Ising model on the hcp lattice, with J₁, J₁′, J₂, J₄, J₅ and h

The infinite hcp lattice consists of the integer points (x, y, z) with x − y ≡ 0 mod 3 for even z and x − y ≡ 1 mod 3 for odd z, with metric R² = x² + xy + y² + 2z². Each site has a spin σ = ±1, and H = Σ J σᵢσⱼ − Σ h σᵢ, counting each pair once, with couplings labelled by symmetry class.

class | R² | example | pairs per site
1 | 3 | (0,0,0) to (1,1,0), Δz = 0 | 3
1′ | 3 | (0,0,0) to (1,0,1), Δz = ±1 | 3
2 | 6 | (0,0,0) to (0,2,1) | 3
4 | 9 | (0,0,0) to (2,1,1), Δz = ±1 | 6
5 | 11 | (0,0,0) to (1,1,2) | 6

Bound the ground-state energy per site, E₀, for (J₁, J₁′, J₂, J₄, J₅, h) = (6, −4, 3, 2, 1, 7), (8, −7, −2, −2, 1, 3), (10, 11, 4, −1, 2, 157), (12, 7, 6, −5, 3, 60) and (12, −6, 4, 2, 2, 83).

With spatial averages M = ⟨σ⟩ and C = ⟨σᵢσⱼ⟩, the energy per site is E = 3J₁C₁ + 3J₁′C₁′ + 3J₂C₂ + 6J₄C₄ + 6J₅C₅ − hM. An inequality that holds in every state of a small cluster can be averaged over all the cluster's symmetry images. That makes it a linear constraint on these moments in any configuration, periodic or not. Below, a, b, c, … are the values on a cluster's sites, in order, and brackets give the classes of their pairs. Each step adds a constraint that the last optimum violates, and minimizes E again. The steps were picked from a wider search, with the final certificate known.

For (6, −4, 3, 2, 1, 7), E = −7M + 18C₁ − 12C₁′ + 9C₂ + 12C₄ + 6C₅. Term by term, E ≥ −64 at the moments (M, C₁, C₁′, C₂, C₄, C₅) = (1, −1, 1, −1, −1, −1).
On the pair a (0,0,0), b (0,2,1) [in class 2], L₁ = ⟨(1−a)(1−b)⟩ = 1 − 2M + C₂ ≥ 0. It was −2 at the last optimum; now linear programming gives E ≥ −57 at (0, −1, 1, −1, −1, −1).
On the triangle a (−1,2,0), b (2,1,1), c (0,0,2) [ab, bc in class 4; ac in 5], ⟨(a+b+c)²⟩ = 3 + 4C₄ + 2C₅ ≥ 1, as the sum is odd, so L₂ = 1 + 2C₄ + C₅ ≥ 0. It was −2; now E ≥ −45 at (0, −1, 1, −1, −1, 1).
On (0,0,0), (1,1,0), (1,0,1) [ab in 1; ac, bc in 1′], (a+b−c)² ≥ 1 gives L₃ = 1 + C₁ − 2C₁′ ≥ 0. It was −2; now E ≥ −33 at (0, −1, 0, −1, −1, 1).
On (0,0,0), (1,1,0), (−1,2,0) [all pairs in class 1], (a+b+c)² ≥ 1 gives L₄ = 1 + 3C₁ ≥ 0. It was −2; now E ≥ −25 at (0, −1/3, 1/3, −1, −1, 1).
On (0,0,0), (2,1,1), (0,2,1) [bc in 1; ac in 2; ab in 4], (a+b+c)² ≥ 1 gives L₅ = 1 + C₁ + C₂ + C₄ ≥ 0. It was −4/3; now E ≥ −139/6 at (1/6, −1/3, 1/3, −2/3, 0, −1).
On (0,0,0), (−1,2,0), (1,1,2) [ab in 1; ac, bc in 5], (a+b+c)² ≥ 1 gives L₆ = 1 + C₁ + 2C₅ ≥ 0. It was −4/3; now E ≥ −64/3 at (1/3, −1/3, 1/3, −1/3, −1/3, −1/3).
On the rectangle a (2,−1,0), b (0,0,0), c (2,1,1), d (0,2,1) [ab, cd in 1; ac, bd in 2; ad, bc in 4], ⟨(a+b+c+d−1)²⟩ = 5 − 8M + 4C₁ + 4C₂ + 4C₄ ≥ 1, so L₇ = 1 − 2M + C₁ + C₂ + C₄ ≥ 0. It was −2/3; now E ≥ −19 at (0, −1/3, 1/3, −1/3, −1/3, −1/3).
The certificate is E + 19 = (3/2)L₂ + 6L₃ + (1/4)L₄ + (11/2)L₅ + (9/4)L₆ + (7/2)L₇, in which no term is negative. From above, a search of periodic cells suggests σ = −1 only where y ≡ 0, 1 mod 4 (8-site cell). Per cell 16 of 24, 8 of 24, 16 of 24, 32 of 48 and 32 of 48 pairs are antiparallel, which matches the optimum, so E₀ = −19.
Relative to the ordering energy (a uniformly random configuration’s energy minus this one’s), 19, the gap went 237%, 200%, 137%, 74%, 32%, 22%, 12%, 0, and dropping one constraint reopens it to 11% (L₂), 42% (L₃), 2.6% (L₄), 19% (L₅), 16% (L₆) or 12% (L₇). For general couplings the multipliers are (6J₄ − 3J₂)/2 on L₂, −3J₁′/2 on L₃, (4J₁ + 2J₁′ − 5J₂ + 2J₄ − 4J₅)/4 on L₄, (6J₂ − h)/2 on L₅, (3J₂ − 6J₄ + 12J₅)/4 on L₆ and h/2 on L₇. Varying h alone, the proof holds for 0 ≤ h ≤ 18.

For (8, −7, −2, −2, 1, 3), E = −3M + 24C₁ − 21C₁′ − 6C₂ − 12C₄ + 6C₅. With L₁ to L₇, E ≥ −38 at (1, −1/3, 1/3, 1, 1, −1/3).
On (0,0,0), (1,1,0) [in class 1], L₈ = ⟨(1−a)(1−b)⟩ = 1 − 2M + C₁ ≥ 0. It was −4/3; now E ≥ −36 at (1/3, −1/3, 1/3, 1, 1, −1/3).
On the tetrahedron a (0,0,0), b (1,1,0), c (−1,2,0), d (0,−1,1) [ab, ac, bc in 1; ad in 1′; bd, cd in 4], ⟨(a+b+c−d−1)²⟩ = 5 − 4M + 6C₁ − 2C₁′ − 4C₄ ≥ 1, so L₉ = 2 − 2M + 3C₁ − C₁′ − 2C₄ ≥ 0. It was −2; now E ≥ −33 at (−2/3, −1/3, 1/3, 1, 1, −1/3).
On a (0,0,0), b (1,1,0), c (1,0,1), d (2,1,1), e (0,2,1) [ab, cd, ce, de in 1; ac, bc, bd, be in 1′; ae in 2; ad in 4], ⟨(c+d+e−a−b)²⟩ = 5 + 8C₁ − 8C₁′ − 2C₂ − 2C₄ ≥ 1, so L₁₀ = 2 + 4C₁ − 4C₁′ − C₂ − C₄ ≥ 0. It was −8/3; now E ≥ −24 at (1, 1, 1, 1, 1, −1).
On a (1,1,0), b (−1,2,0), c (0,−1,1), d (1,0,1), e (0,0,2) [ab, cd in 1; ad, ce, de in 1′; bd in 2; ac, bc in 4; ae, be in 5], ⟨(a+b−c−d+e)²⟩ = 5 + 4C₁ − 6C₁′ − 2C₂ − 4C₄ + 4C₅ ≥ 1, so L₁₁ = 2 + 2C₁ − 3C₁′ − C₂ − 2C₄ + 2C₅ ≥ 0. It was −4; now E ≥ −16 at (−1/3, −1/3, −1/3, 1, 1, 1/3).
On a (2,−1,0), b (0,0,0), c (1,1,0), d (2,1,1), e (0,2,1) [ab, ac, bc, de in 1; cd, ce in 1′; ad, be in 2; ae, bd in 4], ⟨(a+b+c−d−e)²⟩ = 5 + 8C₁ − 4C₁′ − 4C₂ − 4C₄ ≥ 1, so L₁₂ = 1 + 2C₁ − C₁′ − C₂ − C₄ ≥ 0. It was −4/3; now E ≥ −46/3 at (1/3, −1/3, 1/9, 1/9, 1/9, −1/3).
The certificate is E + 46/3 = (5/6)L₄ + (3/2)L₉ + (5/2)L₁₀ + 3L₁₁ + (1/2)L₁₂. Take σ = −1 only where x ≡ 0 mod 3 (6-site cell). Per cell 12 of 18, 8 of 18, 8 of 18, 16 of 36 and 24 of 36 pairs are antiparallel, which matches the optimum, so E₀ = −46/3.
Relative to the ordering energy, 46/3, the gap went 148%, 135%, 115%, 57%, 4.3%, 0, and dropping one constraint reopens it to 4.9% (L₄), 13% (L₉), 11% (L₁₀), 57% (L₁₁) or 4.3% (L₁₂). The simpler choice of σ = −1 only where x + y + z ≡ 0 mod 2 (4-site cell) has moments (0, −1/3, 1/3, −1, 1/3, −1/3), so the certificate's nonzero term is L₁₂ = 2/3, and it lies (1/2)·(2/3) = 1/3 above the lower bound.

For (10, 11, 4, −1, 2, 157), E = −157M + 30C₁ + 33C₁′ + 12C₂ − 6C₄ + 12C₅. With L₁ to L₁₂, E ≥ −166 at (1, 1, −1, 1, 1, −1).
On (0,0,0), (1,0,1) [in class 1′], L₁₃ = ⟨(1−a)(1−b)⟩ = 1 − 2M + C₁′ ≥ 0. It was −2; now E ≥ −614/7 at (5/7, 3/7, 3/7, 3/7, −1/7, −5/7).
On (0,0,0), (1,1,2) [in class 5], L₁₄ = ⟨(1−a)(1−b)⟩ = 1 − 2M + C₅ ≥ 0. It was −8/7; now E ≥ −250/3 at (1/3, −1/3, −1/3, −1/3, 1/3, −1/3).
On the regular tetrahedron a (2,−1,0), b (0,0,0), c (1,1,0), d (1,0,1) [ab, ac, bc in 1; ad, bd, cd in 1′], ⟨(a+b+c+d−1)²⟩ = 5 − 8M + 6C₁ + 6C₁′ ≥ 1, so L₁₅ = 2 − 4M + 3C₁ + 3C₁′ ≥ 0. It was −4/3; now E ≥ −163/2 at (1/2, 0, 0, 0, 1/2, 0).
On a (0,0,0), b (1,1,0), c (−1,2,0), d (1,0,1), e (0,2,1) [ab, ac, bc, de in 1; ad, bd, be, ce in 1′; ae, cd in 2], ⟨(a+b+c+d+e−2)²⟩ = 9 − 20M + 8C₁ + 8C₁′ + 4C₂ ≥ 1, so L₁₆ = 2 − 5M + 2C₁ + 2C₁′ + C₂ ≥ 0. It was −1/2; now E ≥ −402/5 at (3/5, 1/5, 1/5, 1/5, 3/5, 1/5).
On a (−1,1,−1), b (0,0,0), c (1,1,0), d (−1,2,0), e (1,0,1), f (0,2,1) [bc, bd, cd, ef in 1; ab, ad, be, ce, cf, df in 1′; ac, bf, de in 2; ae, af in 5], ⟨(a+b+c+d+e+f−3)²⟩ = 15 − 36M + 8C₁ + 12C₁′ + 6C₂ + 4C₅ ≥ 1, so L₁₇ = 7 − 18M + 4C₁ + 6C₁′ + 3C₂ + 2C₅ ≥ 0. It was −4/5; now E ≥ −239/3 at (2/3, 1/3, 1/3, 1/3, 2/3, 1/3).
The certificate is E + 239/3 = (37/4)L₁ + (52/3)L₈ + 3L₉ + (61/2)L₁₃ + (61/6)L₁₄ + (11/12)L₁₇. Take σ = −1 only where 4x − y ≡ 0, 7 mod 18 (12-site cell). Per cell 12 of 36, 12 of 36, 12 of 36, 12 of 72 and 24 of 72 pairs are antiparallel, which matches the optimum, so E₀ = −239/3.
Relative to the ordering energy, 239/3, the gap went 108%, 10%, 4.6%, 2.3%, 0.92%, 0, and dropping one constraint reopens it to 15% (L₁), 6.2% (L₈), 2.5% (L₉), 23% (L₁₃), 7.5% (L₁₄) or 0.92% (L₁₇). As C₄ = 2/3 − (1/4)L₁ + (7/6)L₈ − (1/2)L₉ − L₁₃ − (1/6)L₁₄ + (1/12)L₁₇, any configuration within ε of E₀ has 2/3 − (1/6)ε ≤ C₄ ≤ 2/3 + (1/11)ε.

For (12, 7, 6, −5, 3, 60), E = −60M + 36C₁ + 21C₁′ + 18C₂ − 30C₄ + 18C₅. With L₁ to L₁₇, E ≥ −273/4 at (0, −1/8, −3/8, −1, 1, −7/16).
On the sites of L₂, (a−b+c)² ≥ 1 gives L₁₈ = 1 − 2C₄ + C₅ ≥ 0. It was −23/16; now E ≥ −99/2 at (0, −1/3, −1/6, −1, 1/3, −1/3).
On the regular octahedron a (0,0,0), b (1,1,0), c (−1,2,0), d (1,0,1), e (−1,1,1), f (0,2,1) [ab, ac, bc, de, df, ef in 1; ad, ae, bd, bf, ce, cf in 1′; af, be, cd in 2], ⟨(a+b+c+d+e+f−1)²⟩ = 7 − 12M + 12C₁ + 12C₁′ + 6C₂ ≥ 1, so L₁₉ = 1 − 2M + 2C₁ + 2C₁′ + C₂ ≥ 0. It was −1; now E ≥ −222/5 at (3/10, −1/5, 1/5, −2/5, 3/10, −2/5).
On a (1,0,−1), b (0,0,0), c (1,1,0), d (−1,1,1), e (0,2,1) [bc, de in 1; ab, ac, bd, ce in 1′; be, cd in 2; ad, ae in 5], ⟨(a+b+c+d+e−2)²⟩ = 9 − 20M + 4C₁ + 8C₁′ + 4C₂ + 4C₅ ≥ 1, so L₂₀ = 2 − 5M + C₁ + 2C₁′ + C₂ + C₅ ≥ 0. It was −1/10; now E ≥ −483/11 at (3/11, −7/33, 7/33, −5/11, 10/33, −13/33).
On the tetrahedron a (0,0,0), b (−1,2,0), c (0,−1,1), d (1,1,2) [ab in 1; ac in 1′; bc, cd in 4; ad, bd in 5], ⟨(a+b−c+d−1)²⟩ = 5 − 4M + 2C₁ − 2C₁′ − 4C₄ + 4C₅ ≥ 1, so L₂₁ = 2 − 2M + C₁ − C₁′ − 2C₄ + 2C₅ ≥ 0. It was −4/11; now E ≥ −43 at (1/3, −1/9, 1/9, −1/3, 4/9, −1/9).
The certificate is E + 43 = (9/2)L₁ + (5/2)L₉ + L₁₇ + 9L₁₈ + (21/2)L₁₉ + (7/2)L₂₁. Take σ = −1 only where 4x − y ≡ 0, 1, 7, 12 mod 18 (12-site cell). Per cell 20 of 36, 16 of 36, 24 of 36, 20 of 72 and 40 of 72 pairs are antiparallel, which matches the optimum, so E₀ = −43.
Relative to the ordering energy, 43, the gap went 59%, 15%, 3.3%, 2.1%, 0, and dropping one constraint reopens it to 4.7% (L₁), 2.3% (L₉), 17% (L₁₈), 15% (L₁₉) or 2.1% (L₂₁). Dropping just L₁₇ costs nothing. As M = 1/3 − (1/12)L₉ − (1/12)L₁₇ + (1/4)L₁₉ + (1/12)L₂₁, any configuration within ε of E₀ has 1/3 − (1/12)ε ≤ M ≤ 1/3 + (1/42)ε.

For (12, −6, 4, 2, 2, 83), E = −83M + 36C₁ − 18C₁′ + 12C₂ + 12C₄ + 12C₅. With L₁ to L₂₁, E ≥ −53 at (1, 1, 1, 1, −1, 1).
On a (−2,1,0), b (1,1,0), c (0,−1,1), d (1,0,1), e (0,2,1), f (0,0,2), g (−1,2,2), add these lines, whose means follow the arrows:
  −e − 2b − 3(a + c + d + f + g) → −18M
  cd + de + fg → 3C₁
  cf + df − be → C₁′
  ac + dg → 2C₂
  ad + ae + bc + cg → 4C₄
  af + ag + bf + bg → 4C₅
Over 2⁷ states the least sum is −8, so L₂₂ = 8 − 18M + 3C₁ + C₁′ + 2C₂ + 4C₄ + 4C₅ ≥ 0. It was −4; now E ≥ −49 at (1/2, 0, 1/2, 0, 0, 1/8).
On the tetrahedron a (0,0,0), b (1,1,0), c (1,0,1), d (2,−1,2) [ab in 1; ac, bc, cd in 1′; ad, bd in 5], ⟨(a+b−c+d−1)²⟩ = 5 − 4M + 2C₁ − 6C₁′ + 4C₅ ≥ 1, so L₂₃ = 2 − 2M + C₁ − 3C₁′ + 2C₅ ≥ 0. It was −1/4; now E ≥ −433/9 at (5/9, 1/9, 5/9, 1/9, −1/9, 1/3).
On the sites of L₁₅, ⟨(a+b+c−d−1)²⟩ = 5 − 4M + 6C₁ − 6C₁′ ≥ 1, so L₂₄ = 2 − 2M + 3C₁ − 3C₁′ ≥ 0. It was −4/9; now E ≥ −321/7 at (3/7, −2/21, 2/7, −1/7, 2/21, −2/21).
On the sites of L₁₂, ⟨(a+b+c+d+e−2)²⟩ = 9 − 20M + 8C₁ + 4C₁′ + 4C₂ + 4C₄ ≥ 1, so L₂₅ = 2 − 5M + 2C₁ + C₁′ + C₂ + C₄ ≥ 0. It was −2/21; now E ≥ −91/2 at (1/2, 0, 1/3, 0, 1/6, 0).
The certificate is E + 91/2 = (57/16)L₁ + (3/16)L₁₇ + (33/16)L₂₂ + (27/16)L₂₃ + (53/8)L₂₄ + (15/4)L₂₅. Take σ = −1 only where x + y + 4z ≡ 0, 3 mod 8 (16-site cell). Per cell 24 of 48, 16 of 48, 24 of 48, 40 of 96 and 48 of 96 pairs are antiparallel, which matches the optimum, so E₀ = −91/2.
Relative to the ordering energy, 91/2, the gap went 16%, 7.7%, 5.7%, 0.78%, 0, and dropping one constraint reopens it to 9.5% (L₁), 16% (L₂₂), 0.66% (L₂₃), 5.7% (L₂₄) or 0.78% (L₂₅). Dropping just L₁₇ costs nothing. The simpler choice of σ = −1 only where 2x + 2y + 5z ≡ 0, 3, 7 mod 10 (10-site cell) has moments (2/5, −1/15, 1/3, −1/5, 1/15, −1/15), so the certificate's nonzero terms are L₁₇ = 4/5, L₂₂ = 8/15 and L₂₅ = 1/15, and it lies (3/16)·(4/5) + (33/16)·(8/15) + (15/4)·(1/15) = 3/2 above the lower bound.

The searches whose results were kept took 2 s.